Moment hierarchy for a compass-type model on the dice lattice

Spins 1/2 with Pauli matrices σ = (X, Y, Z) sit on the infinite dice lattice (the dual of the tiling 3.6.3.6). Its 2D cell has three sites (A, B1, B2), and B1(1,0) is B1 shifted by (1,0) cells. Each cell's six bonds are equivalent, with K = 1: x-bonds A–B1, A–B2; y-bonds A–B1(1,0), A–B2(−1,0); z-bonds A–B1(0,1), A–B2(0,−1).
H = Σ K σᵞᵢσᵞⱼ counts each bond once. Here γ is the bond's own axis. Bound the ground-state energy per site, e.

Bounds are rounded outwards (lower ones down, upper ones up), and a tiny safety margin can shift even round values. Gaps and percentages come from the printed numbers.

Let k be the mean of ⟨σᵞσᵞ⟩ over the bonds. Then e = 2k. A symmetry that permutes the bonds' axes permutes X, Y and Z with them, by a rotation that includes time reversal if the permutation is odd. Squares give a first bound. Products are symmetrized, so that anticommuting strings cancel, and a string outside H is bounded by ±1.
Call A site 0 and B1, B2, B1(1,0), B2(−1,0), B1(0,1), B2(0,−1) sites 1 to 6, with T₁ = X₀X₁+X₀X₂+Y₀Y₃+Y₀Y₄+Z₀Z₅+Z₀Z₆. For V = 3.5 + T₁,
  0 ≤ V² = 12.25 + 7T₁ + T₁².
On average T₁ = 6k and T₁² ≤ 12, so 42k ≥ −24.25.
Multiplying by 1/21 gives e ≥ −1.1548.

Any state bounds e from above. These repeat a unit along the given cell vectors, perhaps with commuting or disjoint gates on top, so that interval arithmetic can evaluate them on the infinite lattice.
optimized unit | repeated by | e ≤
three unentangled spins | (1,0) (0,1) | −0.6666
three spins with 6 commuting gates exp(−iθSᶻSᶻ), one a bond, in local axes | (1,0) (0,1) | −0.8672
one 15-site cluster | (2,−3) (1,1) | −0.8478
one 12-site cluster joined by three 4-site gates | (2,0) (0,2) | −0.8830

The matrix ⟨P†Q⟩ over any list of operators is positive semidefinite in every state. A ground state averaged over symmetries keeps its energy, so entries can be equated under translations and 12 point operations, and many vanish or coincide by spin symmetries and time reversal. Optimizing over the remaining entries, or moments, is a semidefinite program, whose dual certificate is verified in interval arithmetic. Lists are centred on A and B1, with 1 included, and reach is the sum of an operator's sites' distances from the centre, in bonds. For example, with A, B1, B1(1,0), B1(0,1) as sites 0 to 3, the matrix's real part includes
P \ Q | X₀ | X₁ | iY₀Z₃ | iZ₀Y₂
X₀ | 1 | k | −k | k
X₁ | k | 1 | 0 | 0
iY₀Z₃ | −k | 0 | 1 | 0
iZ₀Y₂ | k | 0 | 0 | 1

rung | operators added (how many at each centre) | moments | e ≥ | relative gap to −0.8830 | seconds
1 | X, Y, Z to reach 1 (21+12); H's own bond strings to reach 1 (6+3) | 2 | −1.1548 | 31% | <0.1
2 | X, Y, Z to reach 8 (471+507); H's own bond strings to reach 13 (222+219) | 257 | −1.1548 | 31% | 1
3 | other Pauli strings on bonds to reach 15 (2304+2304) | 303 | −1.0445 | 18% | 1
4 | products of spins two steps apart to reach 4 (621+540) | 510 | −1.0001 | 13% | 2
5 | three-spin products to reach 5 (1053+1377) | 828 | −0.9825 | 11% | 5
6 | products of spins two steps apart to reach 12 (4347+4104); three-spin products to reach 11 (5427+6156) | 2030 | −0.9754 | 10% | 22
Three-spin products live on connected triples.

Starting from rung 5's −0.9825, each group of operators is either dropped or extended by one shell, and the extensions' gains were used to choose rung 6:
operators | e ≥ if dropped | next reach (how many) | moments | e ≥ if extended
X, Y, Z | −0.9850 | not run | – | –
H's own bond strings | −0.9852 | 15 (288+288) | 928 | −0.9824
other Pauli strings on bonds | −0.9850 | not run | – | –
products of spins two steps apart | −0.9951 | 6 (1161+1215) | 892 | −0.9759
three-spin products | −1.0001 | 6 (2349+2025) | 1183 | −0.9760
Dropping three-spin products costs most, 0.0176 or 18% of that rung's gap. Adding other Pauli strings on bonds gained 0.1103 at first, but only 0.0025 of that is lost by dropping them now.

Rung 6 raises the −1.1548 worked out above to −0.9754, with a separate certificate that isn't printed. So −0.9754 ≤ e ≤ −0.8830, which is 0.2164 to 0.3088 below the unentangled state's −0.6666. Diagonalizing 12 sites with periods (2,−2) (1,1) gives an uncertified −0.9410.